Free energy of a sixteen-vertex model on the square lattice

Each edge of the infinite square lattice is empty (0) or carries a bond (1). A vertex has Boltzmann weight 1 with no bond, two bonds in line or four bonds; 3 with one bond; 2 with two bonds at a right angle or three bonds. Bound κ = lim Z^(1/N), where Z sums these weights on a rectangle of N vertices, with the outgoing edges free. The free energy per vertex is −kT ln κ.

Bounds are rounded outwards (lower ones down, upper ones up), and the gaps between them come from the printed numbers.

Let λₙ and μₙ be the growth factors of Z per row on an open strip and on a cylinder, with rows of n vertices. Building Z column by column instead uses a matrix S that is symmetric, because the weights are mirror symmetric. Rayleigh's principle for S, with half of a strip as trial vector, gives κ^(n−m) ≥ λₙ/λₘ for even m < n, and tr Sⁿ gives κⁿ ≤ μₙ for even n (Calkin–Wilf).

Each growth factor is the top eigenvalue of a transfer matrix T, in which a row stands for the n edges that lead to the next. Rows equivalent under spatial symmetry form one class. Entry (i, j) sums the weights of all rows of class j that can follow one of class i.

With no vertices a row is one free edge, so λ₀ = 2.
Strip of 1, on 0, 1: T = [8 9; 9 6], so λ₁ = 7 + √82 ≈ 16.055.
Strip of 2, on 00, 01, 11: T = [32 72 41; 36 65 27; 41 54 18] has the characteristic factor x³ − 115x² − 1905x + 5729, so λ₂ ≈ 129.38.
Cylinder of 2, joined both ways round, on 00, 01, 11: T = [20 34 21; 17 35 13; 21 26 10] has the characteristic factor x³ − 65x² − 107x + 2411, so μ₂ ≈ 66.067.
Strip of 3, on 000, 001, 010, 011, 101, 111: T = [128 288 144 328 161 187; 144 257 164 295 108 123; 144 328 96 216 187 121; 164 295 108 193 123 81; 161 216 187 246 72 81; 187 246 121 162 81 54] maps (11, 10, 10, 9, 9, 8) to (11625, 10405, 10419, 9326, 9311, 8346), so 9311/9 ≤ λ₃ ≤ 11625/11. Numerically, λ₃ ≈ 1042.1.
Cylinder of 3, on 000, 001, 011, 111: T = [56 222 243 95; 74 206 205 61; 81 205 156 41; 95 183 123 26] maps (11, 10, 9, 8) to (5783, 5207, 4673, 4190), so 4673/9 ≤ μ₃ ≤ 5783/11. Numerically, μ₃ ≈ 521.32.
Strip of 4, on 0000, 0001, 0010, 0011, 0101, 0110, 0111, 1001, 1011, 1111: T = [512 1152 1152 1312 1288 656 1496 650 1466 853; 576 1034 1300 1165 1165 748 1345 432 975 561; 576 1300 1040 1180 1180 432 976 733 1340 551; 656 1165 1180 1141 979 484 875 483 885 369; 644 1165 1180 979 1141 492 875 492 885 363; 656 1496 864 968 984 288 648 853 1102 365; 748 1345 976 875 875 324 581 561 732 243; 650 864 1466 966 984 853 1122 288 648 369; 733 975 1340 885 885 551 732 324 585 243; 853 1122 1102 738 726 365 486 369 486 162] maps (51, 46, 46, 41, 41, 41, 37, 41, 37, 33) to (429985, 385003, 385416, 345190, 345077, 345624, 309549, 344728, 309066, 277235), so 309066/37 ≤ λ₄ ≤ 429985/51. Numerically, λ₄ ≈ 8393.8.
Cylinder of 4, on 0000, 0001, 0011, 0101, 0111, 1111: T = [272 1136 1320 642 1484 433; 284 1181 1170 585 1168 279; 330 1170 1063 494 880 185; 321 1170 988 581 880 181; 371 1168 880 440 661 121; 433 1116 740 362 484 82] maps (57, 51, 46, 46, 41, 37) to (240557, 215360, 193027, 192918, 173013, 155167), so 155167/37 ≤ μ₄ ≤ 215360/51. Numerically, μ₄ ≈ 4210.8.

Each eigenvalue lies between a Rayleigh quotient and the largest ratio (Tv)ᵢ/vᵢ of a positive vector (Collatz–Wielandt), and what follows uses those enclosures unrounded, or the exact values. The table takes the best m, and gives the least gap so far in ln κ over the estimated entropy, Δ ≈ 1.31 per vertex.
n | m | κ ≥ | κ ≤ | gap/Δ | time
1 | 0 | 8.0276 | – | – | <0.01 s
2 | 0 | 8.0430 | 8.1282 | 0.80% | <0.01 s
3 | 2 | 8.0543 | – | 0.70% | <0.01 s
4 | 2 | 8.05458 | 8.05546 | 0.0083% | <0.01 s
5 | 4 | 8.05478 | – | 0.0064% | <0.01 s
6 | 4 | 8.054793 | 8.054806 | 0.00012% | <0.01 s
7 | 6 | 8.0547974 | – | 8.2×10⁻⁵% | <0.01 s
8 | 6 | 8.05479758 | 8.05479777 | 1.8×10⁻⁶% | <0.01 s
9 | 8 | 8.05479764 | – | 1.2×10⁻⁶% | <0.01 s
10 | 8 | 8.0547976511 | 8.0547976540 | 2.7×10⁻⁸% | 0.02 s

Parity matters here: λ₂/λ₁ = 8.0585 exceeds κ and μ₃^(1/3) = 8.0483 is below κ. The trial vector may also weight the states 0, 1 along each side of the strip: (9, 8) lifts √(λ₂/λ₀) from 8.043060 to 8.054725, and (9, 8) lifts √(λ₄/λ₂) from 8.0545847 to 8.0547963.

Altogether 2.08626789540 ≤ ln κ ≤ 2.08626789577. With all weights raised to the powers 1 ∓ 0.00005, μ₁₀ gives κ ≤ 8.0544861257 and κ ≤ 8.0551091971. As ln κ is convex in that power, chords to κ ≥ 8.0547976511 bound its slope, the mean log weight per vertex: 0.773530 ≤ ⟨ln w⟩ ≤ 0.773552. So the entropy has 1.312715 ≤ ln κ − ⟨ln w⟩ ≤ 1.312738.